Delsarte–Yudin bounds for 53 particles on the sphere S⁴ with the flat-topped repulsion exp(−r⁴)

N = 53 classical particles lie on the unit sphere in ℝ⁵, and r is the chord between two. The energy E sums exp(−r⁴) over all 1378 pairs, and E₀ is its minimum. Particles may coincide.

Bounds are rounded outwards (lower ones down, upper ones up). Gaps and the slack on the trial come from the printed bounds, and shares of the slack are rounded so that they add up.

Write exp(−r⁴) as f(t), with t = x·y = 1 − r²/2. The zonal polynomials of S⁴ are P₁ = t, P₂ = (5t² − 1)/4, P₃ = (7t³ − 3t)/4, P₄ = (21t⁴ − 14t² + 1)/8, P₅ = (33t⁵ − 30t³ + 5t)/8, … By the addition theorem, each structure factor S_k = 1 + (2/53) Σ_pairs P_k(t) is a sum of squares. For h = Σ c_k P_k,
E = 1404.5 c₀ − 26.5 h(1) + Σ_pairs (f − h) + 26.5 Σ_(k≥1) c_k S_k,
so E₀ ≥ 1404.5 c₀ − 26.5 h(1) if h ≤ f and c₁, c₂, … ≥ 0. Numerically f = 0.146 + 0.432 P₁ + 0.503 P₂ + 0.235 P₃ − 0.0847 P₄ − 0.182 P₅ − 0.0922 P₆ + … The negative P₄ term rules out h = f.

Linear programs find h, and interval arithmetic proves h ≤ f. The dual optimum (uncertified) gives a particle w partners at each contact point t, and its first negative S_k shows the least degree worth trying next.
degree | t (w) with w ≥ 0.01 | f(t) | lower bound | next S_k ≤ −0.002 (k ≤ 20) | seconds
1 | −0.019 (52) | 0.016 | 21 | S₂ = −12 | 0.05
2 | −1 (8.4), 0.169 (43.6) | 1×10⁻⁷, 0.063 | 72.8 | S₃ = −13 | 0.05
3 | −0.692 (12.5), 0.125 (36.5), 1 (3.1) | 1×10⁻⁵, 0.047, 1 | 126.34 | – | 0.07

The best of 300 descents puts the particles on 16 sites, to within r = 0.02: 5 sites holding 4 and 11 sites holding 3. Between sites t runs from −0.645 to 0.241. Its S_k start 0.022, 0.020, 0.093, 2.7, 8.4, 3.0. Its verified energy gives 126.34 ≤ E₀ ≤ 130.10. Random positions average 201.13, so the correlation energy (the amount that the upper bound saves) is 71.03. Relative to the correlation energy, the gap is 154% at degree 1, 81% at 2 and 5.3% at 3.

A short certificate is exactly
h = 0.1087 + 0.331 P₁ + 0.377 P₂ + 0.182 P₃,
with h ≤ f proved on 10 subintervals. It has h(1) = 0.9987 against f(1) = 1, so E₀ ≥ 126.20. Its slack on the trial is 3.90. From unrounded values, the S_k supply 21.8% of that, including S₁ (5.1%), S₂ (5.2%) and S₃ (11.5%). The table shares out the rest, assigning the trial's pairs to the nearest local minimum of f − h.
t | P₁, P₂, P₃ | f | h | pairs | share of slack
−0.693 | −0.693, 0.35, −0.063 | 1×10⁻⁵ | −2×10⁻⁵ | 436 | 16.7%
0.125 | 0.125, −0.23, −0.09 | 0.0468 | 0.0467 | 879 | 59.4%
1 | 1, 1, 1 | 1.0000 | 0.9987 | 63 | 2.1%

The same h gives E₀ ≥ 0.05435N² − 0.49935N for every N.
N | lower | trial's sites × occupancy | upper
51 | 115.89 | 3×4 + 13×3 | 119.37
52 | 120.99 | 4×4 + 12×3 | 124.75
53 | 126.20 | 5×4 + 11×3 | 130.10
54 | 131.51 | 6×4 + 10×3 | 135.56
55 | 136.94 | 7×4 + 9×3 | 141.24

Must particles come close? If all pairs have r ≥ r₀, h ≤ f is only needed there, and degree 20 gives E ≥ 127.18 for r₀ = 0.1, E ≥ 129.74 for r₀ = 0.2 and E ≥ 134.11 for r₀ = 0.3. The last exceeds the upper bound, so every ground state has a pair with r < 0.3.